Weighted clusters for the spin-1/2 Heisenberg model on the bond-decorated trellis lattice, J = (1, 1, 1)

Spins 1/2 sit on the infinite trellis lattice with an extra site on every bond. Its 2D cell has seven sites (A1, A2, B1, B2, C1, C2, D), and B2(1,0) is B2 shifted by (1,0) cells. Each cell's ten bonds form three symmetry classes:
class 1, J₁ = 1: A1–B2, A1–B2(1,0), A2–B1, A2–B1(−1,0) (making chains)
class 2, J₂ = 1: A1–C1, A1–C2, A2–C1, A2–C2(−1,0) (making chains)
class 3, J₃ = 1: A1–D, A2–D(0,−1) (making three-site paths)
H = Σ J Sᵢ·Sⱼ counts each bond once, with ħ = 1. Bound the ground-state energy per site, e.

Bounds are rounded outwards (lower ones down, upper ones up), and a tiny safety margin can shift even round values. Unless stated otherwise, gaps and percentages come from the printed numbers.

Let c₁, c₂, c₃ be the means of ⟨S·S⟩ over each class. Then e = (4/7)c₁ + (4/7)c₂ + (2/7)c₃. Adding angular momenta shows 2c₁ + 2c₂ + c₃ ≥ −7/4 on a five-arm star (A1, B2, C1, C2, D, B2(1,0)). Multiplying by 2/7 gives e ≥ −0.5000.

Any state bounds e from above. These repeat a unit along the given cell vectors, perhaps with commuting or disjoint gates on top, so that interval arithmetic can evaluate them on the infinite lattice.
optimized unit | repeated by | e ≤
seven unentangled spins | (1,0) (0,1) | −0.3571
seven spins with 10 commuting gates exp(−iθSᶻSᶻ), one a bond, in local axes | (1,0) (0,1) | −0.4731
one 14-site cluster | (2,0) (1,−1) | −0.4535
one 16-site and one 12-site cluster joined by six 4-site gates | (3,1) (1,−1) | −0.4808

For Anderson's cluster bound, spread one cell's total couplings, 4 for c₁, 4 for c₂ and 2 for c₃, over the matching terms in a cluster, to make an operator W. Averaged over its symmetry copies, ⟨W⟩ = 7e in the ground state, so e ≥ λ/7 for its lowest eigenvalue λ. The weights can be tuned, and other terms added with weights that cancel over equivalent places, since neither changes that average. These are six of 48 clusters tried with tuned weights, each the best trade-off of bound and simplicity in its size range, except V, picked as a weaker contrast:
I, A1 with its five neighbours: A1, D, C1, C2, B2, B2(1,0)
II, A1 with its five neighbours and two further sites: A1, D, C1, C2, B2, B2(1,0), A2, A2(1,0)
III, C1 with its two neighbours and eight further sites: C1, A1, A2, B1, B2, C2, C2(−1,0), B1(−1,0), B2(1,0), D, D(0,−1)
IV, C1 with its two neighbours and ten further sites: C1, A1, A2, B1, B2, C2, C2(−1,0), B1(−1,0), B2(1,0), D, D(0,−1), A1(−1,0), A2(1,0)
V, D with its two neighbours and ten further sites: D, A1, A2(0,1), C1, C2, C1(0,1), C2(−1,1), A2, A1(0,1), A2(1,0), A1(−1,1), B1, B2(0,1)
VI, an octagon with eight of its twelve neighbours: A1, B2, A1(−1,0), D(−1,0), A2(−1,1), B1(−1,1), A2(0,1), D, C1, C2(−1,0), C1(−1,1), C2(−1,1), B1(0,1), B2(1,0), B2(−1,0), B1(−2,1)

The table has certified lower bounds on e, with the number of free weights in brackets. The gap is from a row's best bound to the best trial state's energy, relative to that energy's magnitude, 0.4808.
cluster | sites | bonds by class | equal weights | tuned weights | added pair terms | added four-site terms | gap | seconds
I | 6 | 2+2+1 | −0.5001 | none free | none free | none free | 4.0% | <0.1
II | 8 | 2+4+1 | −0.5907 | −0.5001 (1) | none free | none free | 4.0% | 0.2
III | 11 | 4+4+2 | −0.4968 | −0.4962 (2) | −0.4905 (8) | −0.4903 (56) | 2.0% | 3
IV | 13 | 6+6+2 | −0.5379 | −0.4955 (4) | −0.4902 (15) | not run | 2.0% | 2
V | 13 | 4+8+2 | −0.6231 | −0.6189 (1) | none free | not run | 29% | 0.3
VI | 16 | 8+4+4 | −0.5602 | −0.5600 (1) | −0.5589 (4) | not run | 16% | 21
On IV, tuned weights close 74% of the gap from −0.5379 and added pair terms 9.3%. The 11 sites of III beat the 13 of V by 0.1286.

Number the sites of III from 1 to 11. Each row's terms share its weight evenly.
for | terms | equal weight | mean in a ground state of that W | tuned weight
c₁ | 2–5, 3–4 | 2 | −0.356 | 2
c₁ | 2–9, 3–8 | 2 | −0.356 | 2
c₂ | 1–2, 1–3 | 2 | −0.316 | 2.2
c₂ | 2–6, 3–7 | 2 | −0.356 | 1.8
c₃ | 2–10, 3–11 | 2 | −0.356 | 2
Equal weights let c₂ be −0.356 on 2–6 but −0.316 on the equivalent 1–2. Tuning gives these two terms the weights 0.90 and 1.1, and both means become −0.332 in a mixture of the tuned W's lowest states. For total Sᶻ = 3/2, 5/2, 7/2, 9/2, 11/2, W's lowest levels are −3.4729, −3.4729, −3.4729, −0.6525, 2.5000, and no other sector goes below the least of them. With these rounded weights, interval Cholesky factorization proves W ≥ −3.4730, so e ≥ −0.4962.

That optimum still tells apart operators that the lattice makes equivalent. Added terms equalize the sets (a), (b) and (c) in turn, each the best of up to four tried, using four of the six further free weights.
set | added terms | mean just before its turn | weight
(a) | S·S on 1–4, 1–5 | 0.237 | 1.18
(a) | S·S on 4–6, 5–7 | 0.223 | −2.09
(a) | S·S on 6–9, 7–8 | 0.250 | 0.91
(b) | S·S on 4–5 | 0.222 | 0.24
(b) | S·S on 4–9, 5–8 | 0.207 | −0.24
(c) | S·S on 1–10, 1–11 | 0.235 | −0.5
(c) | S·S on 6–10, 7–11 | 0.242 | 0.5
The five earlier weights are now 2.1, 1.9, 1.93, 2.07, 2. With this rounding, W ≥ −3.4358, so e ≥ −0.4909, a gain of 0.0053. With unrounded weights, the three steps bring 86%, 9% and 5% of the gain. The table's −0.4905 comes from a separate certificate, with all eight free weights tuned to seven decimals.

The best lower bound is the table's entry for IV with added pair terms, whose certificate isn't printed. So −0.4902 ≤ e ≤ −0.4808, which is 0.1237 to 0.1331 below the unentangled state's −0.3571. Quantum Monte Carlo on 896 sites at temperature 1/40 gives an uncertified −0.4819 ± 0.0001, 88% of the way from the lower bound to the upper.
uncertified mean | optimum of cluster IV | best trial state | difference × coefficient in e
c₁ | −0.3460 | −0.3364 | 0.0055
c₂ | −0.3279 | −0.3384 | −0.0060
c₃ | −0.3680 | −0.3334 | 0.0099
The last column adds up to 0.0094, which is cluster IV's gap.

Retuning cluster IV, without added terms, at other values of J₂ gives these bounds, beside its uncertified means:
J₂ | e ≥ | c₁ | c₂ | c₃
0.25 | −0.3789 | −0.40 | −0.19 | −0.42
0.5 | −0.4108 | −0.39 | −0.25 | −0.41
0.75 | −0.4504 | −0.37 | −0.30 | −0.39
1.25 | −0.5447 | −0.34 | −0.36 | −0.34
1.5 | −0.5968 | −0.32 | −0.37 | −0.33
2 | −0.7069 | −0.30 | −0.40 | −0.30
Used as a trial state at another J₂, the original ground state has energy e + ((4/7)c₂)(J₂ − 1), which can't be below that row's bound. Since e ≤ −0.4808, J₂ = 2 gives c₂ ≥ (−0.7069 + 0.4808)/(4/7) ≥ −0.396 and J₂ = 0.5 gives c₂ ≤ (−0.4108 + 0.4808)/(−2/7) ≤ −0.245.